Is the CCSD density matrix that of any state? Singlet dichlorocarbene (CCl₂) with C–Cl1 at 2.5 Å, (8e, 7o)

The model geometry, chosen for the singlet, is C2v, with these bond lengths in Å: each C–Cl 1.72. Angle: Cl1–C–Cl2 109°. From there C–Cl1 is set to 2.5 Å, the pieces moving rigidly. H is the Coulomb Hamiltonian of 8 electrons in the 7 natural orbitals of a ¹A′ CASSCF/cc-pVDZ solution, with 16 inner orbitals (13 a′, 3 a″) kept full. This finite model is defined by its integrals in double precision, and its lower bounds say nothing about the continuum.

Orbitals (Cs labels; main atomic weights):
1 (a″): π(C–Cl2); Cl2 3p 86%, C 2p 13%
2 (a′): σ(C–Cl2); Cl2 3p 52%, C 2s 34%
3 (a′): on C; C 2s 49%, C 2p 32%
4 (a′): σ(C–Cl1); Cl1 3p 57%, C 2p 38%
5 (a′): σ*(C–Cl1); C 2p 59%, Cl1 3p 35%
6 (a″): π*(C–Cl2); C 2p 86%, Cl2 3p 13%
7 (a′): σ*(C–Cl2); C 2p 49%, Cl2 3p 33%

The determinant Φ with occupations |2222000⟩ lies at −956.6746 hartree. E is H's lowest singlet eigenvalue, in millihartree (mEh) from there, and −E will be called the correlation energy. Which positivity conditions do the CCSD moments break, and does that take the CCSD energy below E?

Energy bounds are rounded outwards (lower ones down, upper ones up), and the Hartree–Fock, MP2, CCSD and CCSD(T) energies towards E. The bounds' gaps, and the percentages that follow, come from the printed numbers.

⟨H⟩ is linear in the one- and two-electron density matrices (the moments), so its minimum under conditions that every state obeys is a lower bound, here certified in interval arithmetic. The minimizing moments are called the optimum. With annihilators a, occupations n = a†a and their total N, ⟨B†B⟩ ≥ 0 for any linear combination B of monomials aa (D), a†a† (Q) or a†a (G). For aaa (T1) or a†aa (T2), the three-electron terms cancel in ⟨B†B + BB†⟩ ≥ 0. The moments are spin-invariant, and obey the sum rules ⟨X(N − 8)⟩ = ⟨XS_z⟩ = 0 for X = 1 or a†a.

Full CI (260 ¹A′ functions) gives a state Ψ with the leading weights |2222000⟩ 0.855, |2220200⟩ 0.081, |2202020⟩ 0.011, |1212011⟩ 0.0065, |2211020⟩ 0.0059, |1122011⟩ 0.0053. Ψ proves E ≤ −112.515 and is numerically exact, so a lower bound's gap to that is its own slack. MP2, CCSD (iterated from the CISD amplitudes) and CCSD(T) are floating-point values for the same H, on the restricted Hartree–Fock solution that Φ relaxes to. Its HOMO–LUMO gap is 0.42 hartree. In mEh from Φ, it lies at −4.491, MP2 at −76.663, CCSD at −109.297 and CCSD(T) at −112.001.

The CCSD moments are symmetrized matrix elements between its left (Λ) and right states. They obey the sum rules and give its energy, but since the two states differ, squares need not be positive. Like the optima, they are uncertified. In this selection, n with no arrow counts both spins, and S is an orbital's spin.
rounded mean of | Ψ | CCSD | DQG+T1+T2 | DQG
n₁ | 1.974 | 1.983 | 1.973 | 1.963
n₂ | 1.971 | 1.973 | 1.971 | 1.963
n₃ | 1.942 | 1.944 | 1.940 | 1.924
n₄ | 1.812 | 1.816 | 1.810 | 1.793
n₅ | 0.186 | 0.182 | 0.188 | 0.206
n₆ | 0.074 | 0.065 | 0.076 | 0.099
n₇ | 0.041 | 0.036 | 0.042 | 0.050
a†₅↑a†₅↓a₄↓a₄↑ | −0.276 | −0.276 | −0.276 | −0.278
a†₆↑a†₆↓a₃↓a₃↑ | −0.109 | −0.111 | −0.109 | −0.124
a†₇↑a†₇↓a₂↓a₂↑ | −0.068 | −0.068 | −0.068 | −0.087
S₁·S₆ | −0.012 | −0.009 | −0.012 | −0.012
S₃·S₇ | −0.006 | −0.005 | −0.006 | −0.008

An eigenvalue is the least value of a condition's mean square over B with coefficients of norm 1. For the CCSD moments:
condition | eigenvalue | its operator B
D | −0.00023 | 0.72 a₆↓a₆↑ − 0.60 a₅↓a₅↑ + 0.17 a₇↓a₅↑ − 0.17 a₇↑a₅↓ − 0.16 a₄↓a₄↑ + …
Q | −0.00036 | 0.56 a†₃↑a†₄↓ − 0.56 a†₃↓a†₄↑ + 0.44 a†₄↑a†₄↓ + 0.25 a†₃↑a†₃↓ + 0.18 a†₅↑a†₅↓ + …
G | −0.00050 | 0.48 a†₁↑a₆↑ + 0.48 a†₁↓a₆↓ − 0.34 a†₄↑a₅↑ − 0.34 a†₄↓a₅↓ − 0.30 a†₃↑a₅↑ + …
T1 | −0.00013 | 0.58 a₆↓a₆↑a₁↑ + 0.38 a₆↑a₅↓a₄↑ + 0.33 a₇↓a₇↑a₁↑ − 0.32 a₅↓a₅↑a₁↑ − 0.31 a₆↑a₅↑a₄↓ + …
T2 | −0.0017 | 0.45 n₅↓a₄↑ + 0.42 n₅↑a₄↑ − 0.34 a†₄↓a₅↓a₅↑ − 0.26 n₄↓a₄↑ + 0.19 n₆↓a₄↑ + …

CCSD violates D, for example on orbitals 1 [π(C–Cl2)], 4 [σ(C–Cl1)], 5 [σ*(C–Cl1)] and 6 [π*(C–Cl2)]. Take B₁ = a₄↑a₁↑ and B₂ = a₆↑a₅↑.
rounded mean of | Ψ | CCSD
B₁†B₁ = n₁↑n₄↑ | 0.89451 | 0.89948
B₂†B₂ = n₅↑n₆↑ | 0.00333 | 0.00000
B₁†B₂ = a†₁↑a†₄↑a₆↑a₅↑ | 0.01361 | 0.01076
In the last column B₂ has a mean square of about zero, which by Cauchy–Schwarz leaves no room for such a cross term. For B = B₁ − 52B₂, ⟨B†B⟩ = 0.89948 + 2704×0.00000 − 104×0.01076 = −0.21956, against 8.48339 in Ψ.

CCSD violates Q, for example on orbitals 1 [π(C–Cl2)], 4 [σ(C–Cl1)], 5 [σ*(C–Cl1)] and 6 [π*(C–Cl2)]. Take B₁ = a†₅↑a†₆↑ and B₂ = a†₁↑a†₄↑.
rounded mean of | Ψ | CCSD
B₁†B₁ = (1−n₅↑)(1−n₆↑) = 1 − n₅↑ − n₆↑ + n₅↑n₆↑ | 0.87325 | 0.87643
B₂†B₂ = (1−n₁↑)(1−n₄↑) = 1 − n₁↑ − n₄↑ + n₁↑n₄↑ | 0.00135 | 0.00009
B₁†B₂ = a₆↑a₅↑a†₁↑a†₄↑ = a†₁↑a†₄↑a₆↑a₅↑ | 0.01361 | 0.01076
In the last column the cross term's size exceeds the Cauchy–Schwarz limit √(0.87643×0.00009) = 0.00888. For B = B₁ − 61B₂, ⟨B†B⟩ = 0.87643 + 3721×0.00009 − 122×0.01076 = −0.10140, against 4.23618 in Ψ.

CCSD violates G, for example on orbitals 1 [π(C–Cl2)] and 5 [σ*(C–Cl1)]. Take B₁ = a†₁↑a₅↑ and B₂ = a†₁↓a₅↓.
rounded mean of | Ψ | CCSD
B₁†B₁ = (1−n₁↑)n₅↑ = n₅↑ − n₁↑n₅↑ | 0.00157 | 0.00018
B₂†B₂ = (1−n₁↓)n₅↓ = n₅↓ − n₁↓n₅↓ | 0.00157 | 0.00018
B₁†B₂ = a†₅↑a₁↑a†₁↓a₅↓ = −a†₁↓a†₅↑a₅↓a₁↑ | −0.00040 | −0.00028
In the last column the cross term's size exceeds the Cauchy–Schwarz limit √(0.00018×0.00018) = 0.00018. For B = B₁ + B₂, ⟨B†B⟩ = 0.00018 + 0.00018 − 2×0.00028 = −0.00020, against 0.00234 in Ψ.

The lower bounds L are:
conditions | L | gap over −E | seconds
DQ | −433.842 | 286% | 0.06
DQG | −124.188 | 10% | 0.1
DQG+T1 | −118.347 | 5.2% | 0.3
DQG+T1+T2 | −113.108 | 0.53% | 1.9
Each comes with an identity ⟨H⟩ − L = a sum of squares, which holds for any moments that obey the sum rules. Split by condition, the certificates found give, in mEh:
certificate | moments | D | Q | G | T1 | T2 | rounding | ⟨H⟩ − L
DQ | Ψ | 90.806 | 230.520 | – | – | – | 0.001 | 321.327
DQ | CCSD | 88.454 | 236.091 | – | – | – | 0.000 | 324.545
DQG | Ψ | 0.308 | 3.094 | 8.270 | – | – | 0.001 | 11.673
DQG | CCSD | 0.318 | 3.787 | 10.786 | – | – | 0.000 | 14.891
DQG+T1 | Ψ | 0.056 | 0.937 | 2.178 | 2.660 | – | 0.001 | 5.832
DQG+T1 | CCSD | 0.112 | 1.549 | 5.120 | 2.269 | – | 0.000 | 9.050
DQG+T1+T2 | Ψ | 0.000 | 0.020 | 0.151 | 0.009 | 0.411 | 0.002 | 0.593
DQG+T1+T2 | CCSD | 0.000 | 0.193 | 0.744 | 0.015 | 2.859 | 0.000 | 3.811

CCSD is at least 3.218 mEh above E (about 2.9% of −E), although no state has its moments. CCSD(T) is at least 0.514 mEh above E (about 0.46% of −E). MP2 is at least 35.852 mEh above E (about 32% of −E).